Pairing of 15 active spin-½ atoms in shells of a circular trap: quasi-spin bounds

Above two frozen levels, the model keeps five levels at ε = 0, 1, 2, 3, 4 (in model units), with room for 3, 4, 5, 6, 7 time-reversed pairs. Of the 15 spin-½ atoms, one in level 1 stays unpaired (seniority 1), and its fixed energy 0 is left out. With p_j pairs in level j, and S₊ = Σ S_j₊ creating a pair in any state,
H = 2 p₂ + 4 p₃ + 6 p₄ + 8 p₅ − G S₊S₋, G = 0.8.
Bound the lowest energy E in this sector.

Bounds are rounded outwards (lower ones down, upper ones up), and the terms that go into them to the safe side. Gaps come from the printed numbers, unless stated otherwise.

Blocking leaves Ω = 2, 4, 5, 6, 7 places for 7 pairs. The levels are quasi-spins 1, 2, 5/2, 3, 7/2, with S_j₊S_j₋ = p_j(Ω_j − p_j + 1). The Fermi sea p = (2, 4, 1, 0, 0) gives E ≤ 12 − 0.8·(2·1 + 4·1 + 1·5) = 3.2. The total quasi-spin is ≤ 12, so its Casimir gives S₊S₋ ≤ 7·18 = 126 and E ≥ 12 − 0.8·126 = −88.8. The state φ that attains 126 fills each level to 7/24, and has energy (7/24)·120 − 100.8 ≤ −65.8.

Cauchy–Schwarz. With weights w = 0.12, 0.17, 0.21, 0.24, 0.26 of sum 1, S₊S₋ ≤ Σ S_j₊S_j₋/w_j, so H ≥ Σ f_j(p_j) with convex f_j:
f₁ = −(0.8/0.12) p(3 − p), increments −13.3, 0
f₂ = 2 p − (0.8/0.17) p(5 − p), increments −16.8, −7.4, 2.0, 11.4
f₃ = 4 p − (0.8/0.21) p(6 − p), increments −15.0, −7.4, 0.2, 7.8, 15.4
f₄ = 6 p − (0.8/0.24) p(7 − p), increments −14.0, −7.3, −0.7, 6.0, 12.7, 19.3
f₅ = 8 p − (0.8/0.26) p(8 − p), increments −13.5, −7.4, −1.2, 4.9, 11.1, 17.2, 23.4
The 7 smallest increments end at −7.4 (next: −7.4) and give p = (1, 2, 2, 1, 1), so E ≥ −13.34 − 24.24 − 22.48 − 14 − 13.54 ≥ −87.6.

Schur complement. The state φ draws 7 of 24 places without replacement, so its energy variance is (7·17/23)·[760/24 − (120/24)²] ≤ 34.5. Orthogonal to φ the quasi-spin is ≤ 11, so S₊S₋ ≤ 6·17 and H ≥ 12 − 0.8·102 = −69.6. The lower root of (−65.8 − E)(−69.6 − E) = 34.5 gives E ≥ −73.9.

Two-level pieces. Write H as a sum of four pieces, each with one step of the spectrum and a share of G, so that E is at least the sum of their minima. With q pairs above level k, a piece is tridiagonal in q, for two quasi-spins that Perron–Frobenius makes maximal.
k | piece | quasi-spins | q | lowest ≥
1 | 2 q − 0.152 S₊S₋ | 1, 11 | 5 to 7 | −6.83
2 | 2 q − 0.224 S₊S₋ | 3, 9 | 1 to 7 | −18.51
3 | 2 q − 0.232 S₊S₋ | 11/2, 13/2 | 0 to 7 | −22.58
4 | 2 q − 0.192 S₊S₋ | 17/2, 7/2 | 0 to 7 | −20.96
Piece 1 has diagonal (−3.984, −3.808, −3.024) and off-diagonal −0.152·(√204, √224). Shifted by 6.83, its pivots are 2.85, 1.37, 0.017 > 0.
Piece 2 has diagonal (−3.376, −5.856, −7.44, −8.128, −7.92, −6.816, −4.816) and off-diagonal −0.224·(√204, √480, √720, √840, √780, √504). Shifted by 18.51, its pivots are 15.1, 12.0, 9.06, 6.39, 4.00, 1.91, 0.42 > 0.
Piece 3 has diagonal (−8.12, −9.368, −9.688, −9.08, −7.544, −5.08, −1.688, 2.632) and off-diagonal −0.232·(√455, √864, √1155, √1280, √1215, √960, √539). Shifted by 22.58, its pivots are 14.5, 11.5, 8.85, 6.48, 4.40, 2.65, 1.37, 4.0 > 0.
Summing all four, E ≥ −68.88.

Barta. No off-diagonal element of H is positive, so E is at least the least local energy Hψ/ψ of any ψ > 0. With the amplitude Π x_j^p_j on each placement of the 7 pairs, Hψ/ψ = Σ 2ε_j p_j − G[7 + (Σ p_j/x_j)(Σ (Ω_j − p_j) x_j)]. For x = 1, 0.8921, 0.7934, 0.7165, 0.6531, the five lowest of the 239 fillings p and the highest are
(0, 0, 0, 0, 7): 56 − 0.8·(7 + 10.7182·13.8344) ≥ −68.23
(2, 4, 1, 0, 0): 12 − 0.8·(7 + 7.7443·12.0443) ≥ −68.22
(0, 0, 1, 6, 0): 40 − 0.8·(7 + 9.6345·13.3137) ≥ −68.22
(2, 0, 5, 0, 0): 20 − 0.8·(7 + 8.302·12.4391) ≥ −68.22
(0, 0, 5, 2, 0): 32 − 0.8·(7 + 9.0934·13.0061) ≥ −68.22
(2, 1, 0, 0, 4): 34 − 0.8·(7 + 9.2456·12.9016) ≥ −67.03
So E ≥ −68.23.

The projected BCS state (S₁₊ + 0.89 S₂₊ + 0.8 S₃₊ + 0.72 S₄₊ + 0.65 S₅₊)⁷|blocked⟩/7! has a squared norm of about 9139, the t⁷ coefficient of (1 + t)² (1 + 0.7921 t)⁴ (1 + 0.64 t)⁵ (1 + 0.5184 t)⁶ (1 + 0.4225 t)⁷. It has ⟨p⟩ ≈ 0.836, 1.44, 1.55, 1.59, 1.58 and, from unrounded values, Σ 2ε_j⟨p_j⟩ ≤ 31.2837 and ⟨S₊S₋⟩ ≥ 123.6448, so E ≤ 31.2837 − 0.8·123.6448 ≤ −67.632. Barta's least and greatest local energies Hψ/ψ for a converged ψ > 0 (239 components, 20 ms) give −67.633 ≤ E ≤ −67.632, with ⟨p⟩ ≈ 0.834, 1.44, 1.55, 1.59, 1.59. That upper bound is a gain of 70.832 on the sea, which this projected state matches to these digits.

The column G = 0.8 gives the gap from each lower bound above to −67.632, as a share of that gain. The other two use their own gains, and retuned, unrounded bounds.
method | G = 0.2 | G = 0.8 | G = 3.2 | time
Casimir | 217% | 30% | 6.5% | <1 ms
Cauchy–Schwarz | 79% | 28% | 23% | 60 ms
Schur | 174% | 8.8% | 0.053% | <1 ms
two-level pieces | 43% | 1.8% | 0.087% | 50 ms
Barta | 24% | 0.84% | 0.041% | 40 ms